Weighted cluster bounds for the t–J model on the honeycomb lattice at n = 2/3

Spin-½ electrons move on an infinite two-dimensional lattice with sites A and B in each cell, and the operators c are projected so that no site is doubly occupied. Each cell's bonds, with the far end's cell offset in brackets, are A–B, B–A(1,0), B–A(0,1). Each site has three bonds.

  H = Σ_bonds [−t T_ij + J(S_i·S_j − (1/4) n_i n_j)],

with T_ij = Σ_σ (c†_iσ c_jσ + h.c.), n_i = n_i↑ + n_i↓ and S_i the spin at i. Here t = 1 and J = 1. There are n = 2/3 electrons per site, or 4/3 per cell, and e is the ground-state energy per site. How well do clusters of 2 to 10 sites bound e from below?

Bounds are rounded outwards (lower ones down, upper ones up), and a tiny safety margin can shift even round values. Unless stated otherwise, gaps and percentages come from the printed numbers.

Single bonds. First write H as a sum of two-site operators h.
  3 per cell: h = −T_12 + S_1·S_2 − 0.25 n_1 n_2. With N = 0 to 2 electrons the lowest levels are 0, −1 and −1.
A bond holds N = 4/3 on average, and the cheapest mixture has N = 1 and 2, with weights 2/3 and 1/3, so e ≥ 3/2 × [2/3 × (−1) + 1/3 × (−1)] = −1.5000.

Upper bounds come from trial states. Uncorrelated sites, filled at random, have energy −1/6. A Fermi sea with one fixed spin direction on each site in a tripled cell (a net spin of 0.17 per site, densities that differ by up to 0.59 on equivalent sites) gives e ≤ −0.7365. Separate strips holding 11/12 of the bonds, in matrix-product states of bond dimension 120, give e ≤ −0.9364. A gap is the distance from a lower bound to −0.9364, relative to the energy −1/6 + 0.9364 ≈ 0.7697 gained over the uncorrelated sites.

Anderson's clusters. Averaging a ground state over the lattice's symmetries keeps its energy and gives equivalent terms equal means. All sites are equivalent. So if a cluster operator h has the same total coefficient, for each type of term, as one cell of H − μ Σ n_i, then 2e − (4/3)μ = ⟨h⟩, which is at least the lowest level λ of h over all sectors of particle number and Sᶻ. Each bound has its own best μ, and a cluster's means refer to a mixture of the lowest states of h with the right density. The table gives the lower bound on e when each total is shared equally, and when the shares are optimized. Sites are named by position, so B10 is site B of cell (1,0).
row | sites | shape | bonds | largest sector | equal weights | optimized | gap | seconds
(a) | A00 B00 A01 | path | 2 | 6 | −1.5001 | −1.5001 | 73% | <0.1
(b) | A00 B00 A01 A10 | star | 3 | 12 | −1.2328 | −1.2328 | 39% | <0.1
(c) | A01 B01 A10 B10 A11 | path | 4 | 30 | −1.3149 | −1.2926 | 46% | <0.1
(d) | A00 B00 A01 B01 A10 | tree | 4 | 30 | −1.2604 | −1.2097 | 36% | <0.1
(e) | B00 A01 B01 A10 B10 A11 | 6-ring | 6 | 90 | −1.1798 | −1.1798 | 32% | <0.1
(f) | A01 B01 A02 B10 A11 B11 | tree | 5 | 90 | −1.2846 | −1.1990 | 34% | <0.1
(g) | A00 B00 A01 B01 A10 B10 A11 | 6-ring, one dangling site | 7 | 210 | −1.1717 | −1.1447 | 27% | 0.3
(h) | A01 B01 A02 B02 B10 A11 B11 | tree | 6 | 210 | −1.2394 | −1.1733 | 31% | 0.5
(i) | A01 B01 A02 B02 B10 A11 B11 A12 | 6-ring, two dangling sites | 8 | 560 | −1.1732 | −1.1306 | 25% | 0.6
(j) | A01 B01 A02 A10 B10 A11 B11 A20 | tree | 7 | 560 | −1.2208 | −1.1483 | 28% | 0.6
(k) | A01 B01 A02 B02 B10 A11 B11 A12 A21 | 6-ring, three dangling sites | 9 | 1680 | −1.1769 | −1.1205 | 24% | 2
(l) | B00 A01 B01 A02 B02 A10 B10 A11 B11 A12 | two 6-rings | 11 | 4200 | −1.1470 | −1.1158 | 23% | 3
(m) | A01 B01 A02 B02 B10 A11 B11 A12 B12 A21 | 6-ring, four dangling sites | 10 | 4200 | −1.1644 | −1.1101 | 23% | 7
With equal weights (c), (d), (f), (h), (i), (j) and (k) each lose to some smaller cluster. Optimized, (g) with 7 sites beats every equal-weight row. At equal size, optimized (m) beats (l) despite having fewer bonds.

Number the sites as listed, from 1. Row (c) has bonds 12 25 34 45. Its optimized weights, at μ = −0.1, round to
  h = −1.07(T_12 + T_34)/2 − 1.93(T_25 + T_45)/2 + 0.97(S_1·S_2 + S_3·S_4)/2 + 2.03(S_2·S_5 + S_4·S_5)/2 − 0.46(n_1 n_2 + n_3 n_4)/2 − 0.29(n_2 n_5 + n_4 n_5)/2 + 0.14(n_1 + n_3)/2 + 0.1(n_2 + n_4)/2 − 0.04 n_5.
With 0, 1, 2, … electrons the lowest levels are about 0.00, −1.45, −2.25, −2.451, −2.454, −1.95. The proved minimum gives e ≥ [−2.4545 − 0.1 × 4/3]/2 ≥ −1.2940. A separate certificate, not shown, has less rounded coefficients, and its own minimum over all particle numbers gives −1.2926.

Row (d) has bonds 12 23 25 34. Its optimized weights, at μ = 0.11, round to
  h = −1.67(T_12 + T_25)/2 − 0.97 T_23 − 0.36 T_34 + 1.29(S_1·S_2 + S_2·S_5)/2 + 1.26 S_2·S_3 + 0.45 S_3·S_4 − 0.78(n_1 n_2 + n_2 n_5)/2 + 0.27 n_2 n_3 − 0.24 n_3 n_4 − 0.06(n_1 + n_5)/2 − 0.23 n_2 − 0.15 n_3 + 0.22 n_4.
The levels are about 0.00, −1.70, −2.51, −2.567, −2.564, −2.27. The proved minimum gives e ≥ [−2.5672 + 0.11 × 4/3]/2 ≥ −1.2103. A separate certificate with less rounded coefficients gives −1.2097.

Row (f) has bonds 12 23 25 45 56. Its optimized weights, at μ = 0, round to
  h = −1.86(T_12 + T_23 + T_45 + T_56)/4 − 1.14 T_25 + 1.7(S_1·S_2 + S_2·S_3 + S_4·S_5 + S_5·S_6)/4 + 1.3 S_2·S_5 − 0.85(n_1 n_2 + n_2 n_3 + n_4 n_5 + n_5 n_6)/4 + 0.1 n_2 n_5 + 0.21(n_1 + n_3 + n_4 + n_6)/4 − 0.21(n_2 + n_5)/2.
The levels are about 0.00, −1.52, −2.17, −2.30, −2.398, −2.31, −2.03. The proved minimum gives e ≥ −2.3979/2 ≥ −1.1990.

Row (k) has bonds 12 23 26 34 48 56 67 78 79. In its certificate, at μ = −0.23, h is the sum over rows of the coefficient times the average of the operators.
operators | equal share | mean at equal shares (uncertified) | optimized coefficient, rounded
T_ij, total −3:
  T_12, T_79 | 2/9 | 0.61 | −0.3
  T_23, T_78 | 2/9 | 0.47 | −0.8
  T_26, T_67 | 2/9 | 0.40 | −1.09
  T_34, T_48 | 2/9 | 0.50 | −0.59
  T_56 | 1/9 | 0.55 | −0.22
S_i·S_j, total 3:
  S_1·S_2, S_7·S_9 | 2/9 | −0.23 | 0.2
  S_2·S_3, S_7·S_8 | 2/9 | −0.15 | 0.89
  S_2·S_6, S_6·S_7 | 2/9 | −0.10 | 1.19
  S_3·S_4, S_4·S_8 | 2/9 | −0.22 | 0.56
  S_5·S_6 | 1/9 | −0.26 | 0.16
n_i n_j, total −0.75:
  n_1 n_2, n_7 n_9 | 2/9 | 0.33 | 0.1
  n_2 n_3, n_7 n_8 | 2/9 | 0.41 | −0.27
  n_2 n_6, n_6 n_7 | 2/9 | 0.43 | −0.17
  n_3 n_4, n_4 n_8 | 2/9 | 0.44 | −0.46
  n_5 n_6 | 1/9 | 0.40 | 0.05
n_i, total 0.46:
  n_1, n_9 | 2/9 | 0.60 | −0.18
  n_2, n_7 | 2/9 | 0.67 | 0
  n_3, n_8 | 2/9 | 0.69 | 0.43
  n_4 | 1/9 | 0.71 | 0.32
  n_5 | 1/9 | 0.66 | −0.06
  n_6 | 1/9 | 0.69 | −0.05
The levels are about 0.00, −0.92, −1.52, −1.71, −1.84, −1.925, −1.936, −1.923, −1.79, −1.56. The proved minimum gives e ≥ [−1.9365 − 0.23 × 4/3]/2 ≥ −1.1216. A separate certificate with less rounded coefficients gives −1.1205. Equal weights let ⟨T_12⟩ exceed ⟨T_26⟩ by 0.21, and the optimum brings both to about 0.49.

Reweighting (k) gains 0.0564, or 23% of its gap at equal weights. By the unrounded bounds of separate runs, reweighting only S_i·S_j gives 28% of that gain, only T_ij gives 23%, only n_i n_j gives 6% and only n_i gives 4%. Reweighting all but S_i·S_j gives 48%, all but T_ij gives 86%, all but n_i n_j gives 98% and all but n_i gives 96%.

The gap 0.1841 of (k) splits among the terms of H by the difference of their uncertified means:
term | coefficient per site | mean in the bound | in the best trial state | part of the gap
T_ij | −1.5 | 0.4878 | 0.3978 | 0.135
S_i·S_j | 1.5 | −0.1607 | −0.1261 | 0.052
n_i n_j | −0.375 | 0.3939 | 0.4020 | −0.003

Result: −1.1101 ≤ e ≤ −0.9364, a gap of 23%. The lower bound comes from row (m), by a separate certificate that is not shown. The best mean-field energy found, −0.7365, is too high by 0.1999 to 0.3736.